Delsarte–Yudin bounds for 31 particles on the sphere S⁵ with the harmonic contact repulsion max(0, 1 − r/1.4)²

N = 31 classical particles lie on the unit sphere in ℝ⁶, and r is the chord between two. The energy E sums max(0, 1 − r/1.4)² over all 465 pairs, and E₀ is its minimum. Particles may coincide.

Bounds are rounded outwards (lower ones down, upper ones up). Gaps and the slack on the trial come from the printed bounds, and shares of the slack are rounded so that they add up.

Write max(0, 1 − r/1.4)² as f(t), with t = x·y = 1 − r²/2. The zonal polynomials of S⁵ are P₁ = t, P₂ = (6t² − 1)/5, P₃ = (8t³ − 3t)/5, P₄ = (80t⁴ − 48t² + 3)/35, P₅ = (24t⁵ − 20t³ + 3t)/7, … By the addition theorem, each structure factor S_k = 1 + (2/31) Σ_pairs P_k(t) is a sum of squares. For h = Σ c_k P_k,
E = 480.5 c₀ − 15.5 h(1) + Σ_pairs (f − h) + 15.5 Σ_(k≥1) c_k S_k,
so E₀ ≥ 480.5 c₀ − 15.5 h(1) if h ≤ f and c₁, c₂, … ≥ 0. Numerically f = 0.0310 + 0.117 P₁ + 0.193 P₂ + 0.181 P₃ + 0.0978 P₄ + 0.0373 P₅ + 0.0367 P₆ + 0.0473 P₇ + 0.0307 P₈ + … No coefficient with 1 ≤ k ≤ 20 is below −10⁻⁵.

Linear programs find h, and interval arithmetic proves h ≤ f. The dual optimum (uncertified) gives a particle w partners at each contact point t, and its first negative S_k shows the least degree worth trying next. Up to degree 1 nothing beats h = 0 noticeably.
degree | t (w) with w ≥ 0.01 | f(t) | lower bound | next S_k ≤ −0.002 (k ≤ 14) | seconds
2 | −1 (3.9), 0.109 (26.1) | 0, 0.002 | 0.87 | S₃ = −4.5 | 0.09
3 | −0.482 (12.2), 0.274 (17.8) | 0, 0.019 | 5.343 | S₄ = −0.41 | 0.05
4 | −1 (0.04), −0.501 (11.2), 0.217 (17), 0.541 (1.8) | 0, 0, 0.011, 0.1 | 5.680 | S₇ = −0.14 | 0.07
7 | −0.776 (0.25), −0.496 (10.9), 0.206 (16.2), 0.491 (2.6) | 0, 0, 0.01, 0.078 | 5.691 | – | 0.07

The best of 300 descents has, numerically, 7 kinds of site, with t from −0.754 to 0.544. Its S_k start 0.0030, 0.0054, 0.014, 0.063, 2.1, 1.6, 0.40, 0.73. Its verified energy gives 5.691 ≤ E₀ ≤ 5.928. Relative to the upper bound, the gap is 85% at degree 2, 9.9% at 3, 4.2% at 4 and 4.0% at 7.

A short certificate is exactly
h = 0.029 + 0.1125 P₁ + 0.1817 P₂ + 0.1544 P₃ + 0.0561 P₄,
with h ≤ f proved on 17 subintervals. It has h(1) = 0.5337 against f(1) = 1, so E₀ ≥ 5.662. Its slack on the trial is 0.266. From unrounded values, the S_k supply 40.9% of that, including S₂ (5.7%), S₃ (12.7%) and S₄ (20.6%). The table shares out the rest, assigning the trial's pairs to the nearest local minimum of f − h.
t | P₁, P₂, P₃, P₄ | f | h | pairs | share of slack
−1 | −1, 1, −1, 1 | 0 | −0.00010 | 10 | 6.5%
−0.501 | −0.501, 0.101, 0.099, −0.115 | 0 | −0.00005 | 175 | 27.2%
0.218 | 0.218, −0.143, −0.114, 0.026 | 0.01139 | 0.01135 | 260 | 24.6%
0.542 | 0.542, 0.153, −0.07, −0.12 | 0.10009 | 0.10008 | 20 | 0.8%

The same h gives E₀ ≥ 0.0145N² − 0.26685N for every N.
N | lower | upper
29 | 4.455 | 4.650
30 | 5.044 | 5.284
31 | 5.662 | 5.928
32 | 6.308 | 6.580
33 | 6.984 | 7.235